Ising model on the trellis lattice, with J₁, J₂, J₂′, J₄ and J₅

The infinite trellis lattice has sites (0,0), (0,1), repeated with periods (2,0) and (1,2), with metric R² = x² + 3y². Each site has a spin σ = ±1, and H = Σ J σᵢσⱼ, counting each pair once, with couplings labelled by symmetry class.

class | R² | example | pairs per site
1 | 3 | (0,0) to (0,1) | 1/2
2 | 4 | (1,−1) to (0,0) | 1
2′ | 4 | (0,0) to (2,0) | 1
4 | 12 | (3,−1) to (0,0) | 1
5 | 13 | (0,0) to (1,2) | 2

Bound the ground-state energy per site, E₀, for (J₁, J₂, J₂′, J₄, J₅) = (3, 1, 2, −1, 1), (3, 1, 1, −1, −1), (3, 1, 1, 1, 1), (−4, −4, 4, 3, 3) and (3, 1, −3, 3, 1).

With spatial averages C = ⟨σᵢσⱼ⟩, the energy per site is E = (1/2)J₁C₁ + J₂C₂ + J₂′C₂′ + J₄C₄ + 2J₅C₅. An inequality that holds in every state of a small cluster can be averaged over all the cluster's symmetry images. That makes it a linear constraint on these moments in any configuration, periodic or not. Below, a, b, c, … are the values on a cluster's sites, in order, and brackets give the classes of their pairs. Each step adds a constraint that the last optimum violates, and minimizes E again. The steps were picked from a wider search, with the final certificate known.

For (3, 1, 2, −1, 1), E = (3/2)C₁ + C₂ + 2C₂′ − C₄ + 2C₅. Term by term, E ≥ −15/2 at the moments (C₁, C₂, C₂′, C₄, C₅) = (−1, −1, −1, 1, −1).
On the triangle a (1,−2), b (0,0), c (2,0) [bc in class 2′; ab, ac in 5], ⟨(a+b+c)²⟩ = 3 + 2C₂′ + 4C₅ ≥ 1, as the sum is odd, so L₁ = 1 + C₂′ + 2C₅ ≥ 0. It was −2 at the last optimum; now linear programming gives E ≥ −11/2 at (−1, −1, −1, 1, 0).
On the equilateral triangle a (1,−1), b (0,0), c (2,0) [ab, ac in 2; bc in 2′], (a+b+c)² ≥ 1 gives L₂ = 1 + 2C₂ + C₂′ ≥ 0. It was −2; now E ≥ −9/2 at (−1, 0, −1, 1, 0).
On (1,−1), (−2,0), (0,0) [ac in 2; bc in 2′; ab in 4], (b+c−a)² ≥ 1 gives L₃ = 1 − C₂ + C₂′ − C₄ ≥ 0. It was −1; now E ≥ −25/6 at (−1, −1/3, −1/3, 1, −1/3).
On (0,0), (0,1), (1,2) [ab in 1; bc in 2; ac in 5], (a+b+c)² ≥ 1 gives L₄ = 1 + C₁ + C₂ + C₅ ≥ 0. It was −2/3; now E ≥ −7/2 at (−1, 0, −1, 0, 0).
The certificate is E + 7/2 = (1/2)L₁ + (1/2)L₂ + L₃ + L₄ + (1/2)(1 + C₁), in which no term is negative. From above, a search of periodic cells suggests σ = −1 only where 2x − y ≡ 0, 3 mod 8 (4-site cell). Per cell 2 of 2, 2 of 4, 4 of 4, 2 of 4 and 4 of 8 pairs are antiparallel, which matches the optimum, so E₀ = −7/2.
Relative to the ordering energy (a uniformly random configuration’s energy minus this one’s), 7/2, the gap went 114%, 57%, 29%, 19%, 0, and dropping one constraint reopens it to 14% (L₁), 14% (L₂), 29% (L₃) or 19% (L₄). For general couplings the multipliers are (2J₂′ + 3J₄ + 2J₅ − J₂)/4 on L₁, (J₂ + 2J₂′ + J₄ − 2J₅)/4 on L₂, −J₄ on L₃, (J₂ − 2J₂′ − 3J₄ + 2J₅)/2 on L₄ and (J₁ − J₂ + 2J₂′ + 3J₄ − 2J₅)/2 on (1 + C₁). Varying J₄ alone, the proof holds for −4/3 ≤ J₄ ≤ −1/3.

For (3, 1, 1, −1, −1), E = (3/2)C₁ + C₂ + C₂′ − C₄ − 2C₅. With L₁ to L₄, E ≥ −31/6 at (−1, −1/3, −1/3, 1, 1).
On the sites of L₁, (b+c−a)² ≥ 1 gives L₅ = 1 + C₂′ − 2C₅ ≥ 0. It was −4/3; now E ≥ −9/2 at (−1, −1, 1, 1, 1).
On the sites of L₃, (a−b+c)² ≥ 1 gives L₆ = 1 + C₂ − C₂′ − C₄ ≥ 0. It was −2; now E ≥ −23/6 at (−1, −1/3, −1/3, 1, 1/3).
The certificate is E + 23/6 = (1/3)L₂ + L₅ + (1/3)L₆ + (3/2)(1 + C₁) + (2/3)(1 − C₄). Take σ = −1 only where x + 3y ≡ 0, 1, 2 mod 6 (12-site cell). Per cell 6 of 6, 8 of 12, 8 of 12, 0 of 12 and 8 of 24 pairs are antiparallel, which matches the optimum, so E₀ = −23/6.
Relative to the ordering energy, 23/6, the gap went 35%, 17%, 0, and dropping one constraint reopens it to 35% (L₅) or 17% (L₆). Dropping just L₂ costs nothing. The simpler choice of σ = −1 only where 2x − y ≡ 0, 3 mod 8 (4-site cell) has moments (−1, 0, −1, 0, 0), so the certificate's nonzero terms are L₆ = 2 and 1 − C₄ = 1, and it lies (1/3)·2 + (2/3)·1 = 4/3 above the lower bound.

For (3, 1, 1, 1, 1), E = (3/2)C₁ + C₂ + C₂′ + C₄ + 2C₅. With L₁ to L₆, E ≥ −7/2 at (−1, 0, −1, −1, 0).
On the sites of L₃, (a+b+c)² ≥ 1 gives L₇ = 1 + C₂ + C₂′ + C₄ ≥ 0. It was −1; now E ≥ −19/6 at (−1, 1/3, −1/3, −1, −1/3).
The certificate is E + 19/6 = (2/3)L₁ + (2/3)L₄ + (1/3)L₇ + (5/6)(1 + C₁) + (2/3)(1 + C₄). Take σ = −1 only where 2x + 3y ≡ 0, 1, 5 mod 6 (6-site cell). Per cell 3 of 3, 2 of 6, 4 of 6, 6 of 6 and 8 of 12 pairs are antiparallel, which matches the optimum, so E₀ = −19/6.
Relative to the ordering energy, 19/6, the gap went 11%, 0, and dropping one constraint reopens it to 42% (L₁), 42% (L₄) or 11% (L₇). As C₂ = 1/3 − (1/3)L₁ + (2/3)L₄ + (1/3)L₇ − (2/3)(1 + C₁) − (1/3)(1 + C₄), any configuration within ε of E₀ has 1/3 − (4/5)ε ≤ C₂ ≤ 1/3 + ε.

For (−4, −4, 4, 3, 3), E = −2C₁ − 4C₂ + 4C₂′ + 3C₄ + 6C₅. With L₁ to L₇, E ≥ −13 at (1, 1, −1, −1, 0).
On the sites of L₂, (b+c−a)² ≥ 1 gives L₈ = 1 − 2C₂ + C₂′ ≥ 0. It was −2; now E ≥ −11 at (1, 1, 1, −1, −1).
On the sites of L₄, (a−b+c)² ≥ 1 gives L₉ = 1 − C₁ − C₂ + C₅ ≥ 0. It was −2; now E ≥ −25/3 at (1/3, 1/3, −1/3, −1, −1/3).
On a (0,0), b (2,0), c (0,1), d (2,1), e (−1,2), f (1,2), add these lines, whose means follow the arrows:
  −(ac + bd) → −2C₁
  −(cf + df) → −2C₂
  ab + cd → 2C₂′
  2de → 2C₄
  2ae + af + bf → 4C₅
  ad − bc → 0, in a further class 3, with R² = 7
Over 2⁶ states the least sum is −4, so L₁₀ = 2 − C₁ − C₂ + C₂′ + C₄ + 2C₅ ≥ 0. It was −2/3; now E ≥ −7 at (−1/3, 1/3, −1/3, −1, −1/3).
The certificate is E + 7 = L₁ + L₈ + 2L₁₀ + (1 + C₄). Take σ = −1 only where 4x + 3y ≡ 0, 1, 2, 5, 6, 7 mod 12 (12-site cell). Per cell 4 of 6, 4 of 12, 8 of 12, 12 of 12 and 16 of 24 pairs are antiparallel, which matches the optimum, so E₀ = −7.
Relative to the ordering energy, 7, the gap went 86%, 57%, 19%, 0, and dropping one constraint reopens it to 6.3% (L₁), 29% (L₈) or 19% (L₁₀). For general couplings the multipliers are (J₁ + 2J₅)/2 on L₁, (2J₂ + 4J₂′ − J₁ − 4J₅)/6 on L₇, (J₁ − 2J₂ + 2J₂′ − 2J₅)/6 on L₈, −J₁/2 on L₁₀ and (2J₁ − J₂ − 2J₂′ + 3J₄ + 2J₅)/3 on (1 + C₄). Varying J₂′ alone, the proof holds for 4 ≤ J₂′ ≤ 11/2. Above 11/2 the structure is beaten by σ = −1 only where 2x − y ≡ 0, 7 mod 8 (4-site cell), with moments (1, 0, −1, 0, 0).

For (3, 1, −3, 3, 1), E = (3/2)C₁ + C₂ − 3C₂′ + 3C₄ + 2C₅. With L₁ to L₁₀, E ≥ −17/2 at (−1, 1, 1, −1, −1).
On the sites of L₃, (a+b−c)² ≥ 1 gives L₁₁ = 1 − C₂ − C₂′ + C₄ ≥ 0. It was −2; now E ≥ −15/2 at (1, −1, 1, −1, −1).
The certificate is E + 15/2 = (3/2)L₄ + (1/2)L₁₁ + (5/2)(1 − C₂′) + (5/2)(1 + C₄) + (1/2)(1 + C₅). Take σ = −1 only where x ≡ 0 mod 2 (4-site cell). Per cell 0 of 2, 4 of 4, 0 of 4, 4 of 4 and 8 of 8 pairs are antiparallel, which matches the optimum, so E₀ = −15/2.
Relative to the ordering energy, 15/2, the gap went 13%, 0, and dropping one constraint reopens it to 40% (L₄) or 13% (L₁₁). As C₂ = −1 − L₁₁ + (1 − C₂′) + (1 + C₄), and C₂ ≥ −1 always, any configuration within ε of E₀ has −1 ≤ C₂ ≤ −1 + (2/5)ε.

The searches whose results were kept took 0.5 s.